A two-dimensional donor with Rashba coupling, in a Zeeman field

In effective atomic units, H = ½p² + ½(σ_xp_y − σ_yp_x) − 0.1σ_z − 1/r, with Pauli matrices σ. Enclose E, the lowest level with J_z = L_z + σ_z/2 = 1/2, in the 2D continuum.

Bounds, including intermediate ones, are rounded outwards (lower ones down, upper ones up), and each ε up to which W ≥ 0 is proved is rounded down. Gaps and percentages come from the printed numbers.

Without the attraction, H₀ has the lowest band ½p² − √((½p_y)² + (½p_x)² + 0.1²). At its minimum the spin makes an angle with the field whose cosine is 0.4, and the energy is E₀ = −0.5²/2 − 0.1²/0.5 = −0.145.

Absorbing the coupling into a matrix gauge field costs at most (0.25 + 0.25)/2, so the diamagnetic inequality gives E ≥ −2 − 0.25 − 0.1 = −2.35. Giving 0.4p² to the attraction puts its lowest level in this sector, n = 1/2, at −2/0.8. Then the band of H₀ − 0.4p² starts at −0.5²/0.4 − 0.2·0.1²/0.5 = −0.629. Together, E ≥ −3.129. From above, the trial function e^(−λr) with n, m, spin = 1/2, 0, ↑ has ⟨H⟩ = 0.5λ² − 2λ − 0.1, and λ = 2 gives E ≤ −2.1.

To prove E ≥ ε, show that H − ε has no negative eigenvalue. For a share t of the kinetic energy, write H − ε = [t(p² + λ²)/2 − 1/r] + W. The bracket is diagonal in the Sturmians, which are Coulomb functions with the common exponent λ and ⟨1/r⟩ = 1. Its entries are tλn − 1, with n = radial nodes + |m| + ½, so only the first few are negative. If W ≥ 0, then W ≥ WP(PWP)⁻¹PW for any projector P (Aronszajn), and with P on a few Sturmians that leaves a finite matrix. For one function φ, with w = ⟨s, Wφ⟩ on each Sturmian s, the determinant changes sign, so that one negative eigenvalue is lifted, if ⟨φ, Wφ⟩ + Σw²/(tλn − 1) < 0. Sturmians left out of a table have w = 0.

Take t = 0.757, λ = 2.2 and ε = −2.353. Then the band of H₀ − 0.3785p² starts at −0.5²/0.486 − 0.243·0.1²/0.5 ≥ −0.51927. That is at least ε + tλ²/2 = −0.52106, so W ≥ 0. For the single Sturmian φ with n, m, spin = 1/2, 0, ↑,
  Wφ = [0.2673/r − 0.067 + ½(σ_xp_y − σ_yp_x) − 0.1σ_z]φ.
The table has each operator's element between s and φ at λ = 1. By scaling, w is their sum with the weights −0.067/2.2 ≈ −0.030455, 0.5 and −0.1/2.2 ≈ −0.045455, plus 0.2673 for s = φ.
s (n, m, spin) | overlap | σ_xp_y − σ_yp_x | σ_z | w | tλn − 1 | w²/(tλn − 1)
1/2, 0, ↑ | 1/2 | 0 | 1/2 | 0.22935 | −0.1673 | −0.31441
3/2, 0, ↑ | −1/2 | 0 | −1/2 | 0.037955 | 1.4981 | 9.62e-4
3/2, 1, ↓ | 0 | √2/2 | 0 | 0.35355 | 1.4981 | 0.083437
The last column and ⟨φ, Wφ⟩ = 0.22935 add up to −6.6e-4 < 0. That lifts the bracket's only negative entry, so E ≥ −2.353.

A mixture φ = Σ c·s does better, at t = 0.81, λ = 2 and ε = −2.33. Then the band of H₀ − 0.405p² starts at −0.5²/0.38 − 0.19·0.1²/0.5 ≥ −0.66170. That covers ε + tλ²/2 = −0.71. With ⟨X⟩ for ⟨s, Xφ⟩ at λ = 2,
  w = ⟨s, Wφ⟩ = 0.38·n·c + 0.33⟨1⟩ + 0.5⟨σ_xp_y − σ_yp_x⟩ − 0.1⟨σ_z⟩.
s (n, m, spin) | c | ⟨1⟩ | ⟨σ_xp_y − σ_yp_x⟩ | ⟨σ_z⟩ | w | tλn − 1 | w²/(tλn − 1)
1/2, 0, ↑ | 8 | 2.000 | −0.7071 | 2.000 | 1.626 | −0.19 | −13.92
3/2, 0, ↑ | 0 | −2.000 | 0 | −2.000 | −0.4600 | 1.43 | 0.1480
3/2, 1, ↓ | −1 | −0.7500 | 5.657 | 0.7500 | 1.936 | 1.43 | 2.621
5/2, 0, ↑ | 0 | 0 | 0.7071 | 0 | 0.3536 | 3.05 | 0.041
5/2, 1, ↓ | 0 | 0.4330 | 0 | −0.4330 | 0.1862 | 3.05 | 0.011
Here Σ cw = 11.07 and the last column sums to −11.10. Their total is negative, so E ≥ −2.33.

Now P takes all Sturmians with n ≤ N. The upper bound is Rayleigh–Ritz's in the same shells, with its own λ, and both are checked in interval arithmetic.
N | functions | λ | t | lower | upper | gap/binding | seconds, given λ
1/2 | 1 | 2.2 | 0.757 | −2.352 | −2.10 | 0.12 | 0.01
3/2 | 3 | 2.2 | 0.75 | −2.32626 | −2.3229 | 0.0015 | 0.009
5/2 | 5 | 2.2 | 0.75 | −2.325785 | −2.325701 | 3.9e-5 | 0.008
9/2 | 9 | 2.2 | 0.75 | −2.325773884 | −2.325773858 | 1.2e-8 | 0.009
The binding energy obeys 2.180773858 ≤ E₀ − E ≤ 2.180773884, and relative gaps use its lower end. The earlier lower bounds fall short of the best upper one by 1.1% (diamagnetic inequality), 37% (shared kinetic energy), 1.2% (one-function projection) and 0.19% (mixture).

Perturbation theory from −2 adds −0.1 at first order, and −0.25 (|m| = 1) at second order. Its total, −2.3500, is below the best lower bound by 1.1% of the binding energy.

At N = 5/2 and λ = 2.2, a small t leaves more Sturmians with tλn < 1, and a large t makes W ≥ 0 fail sooner:
t | 1/(tλ) | W ≥ 0 is proved up to ε = | lower
0.08 | 5.68 | −0.348 | none found
0.2 | 2.27 | −0.657 | −2.32662
0.4 | 1.14 | −1.189 | −2.32593
0.75 | 0.606 | −2.320 | −2.325785
0.87 | 0.522 | −3.070 | −3.070

The best Ritz function's moments (uncertified), with the first trial's in brackets, are ⟨1/r⟩ ≈ 4.04 (4.00), ⟨r⟩ ≈ 0.492 (0.500), ⟨σ_xp_y − σ_yp_x⟩ ≈ −0.878 (0) and ⟨σ_z⟩ ≈ 0.867 (1.00). The weights of abs(m) = 0 and 1 are 0.9337 and 0.0663.

Other levels, bounded the same way:
sector | level | lower | upper | level − E ≥ | ≤
J_z = −1/2 | 1 | −2.1561 | −2.1560 | 0.1696 | 0.1698
J_z = 3/2 | 1 | −0.5462 | −0.5461 | 1.7795 | 1.7797
J_z = −3/2 | 1 | −0.4938 | −0.4937 | 1.8319 | 1.8321

The sector's lowest level of H + gσ_z is concave in g, and its slope is the mean ⟨σ_z⟩. So the chords between lower bounds at ±g and E ≤ −2.325773858 enclose that mean.
g | lower at g | lower at −g | mean ≥ | ≤
0.03 | −2.299826403 | −2.351869140 | 0.8649 | 0.8699
0.003 | −2.323172349 | −2.328376895 | 0.86716 | 0.86768
0.0003 | −2.325513664 | −2.326034119 | 0.86731 | 0.86754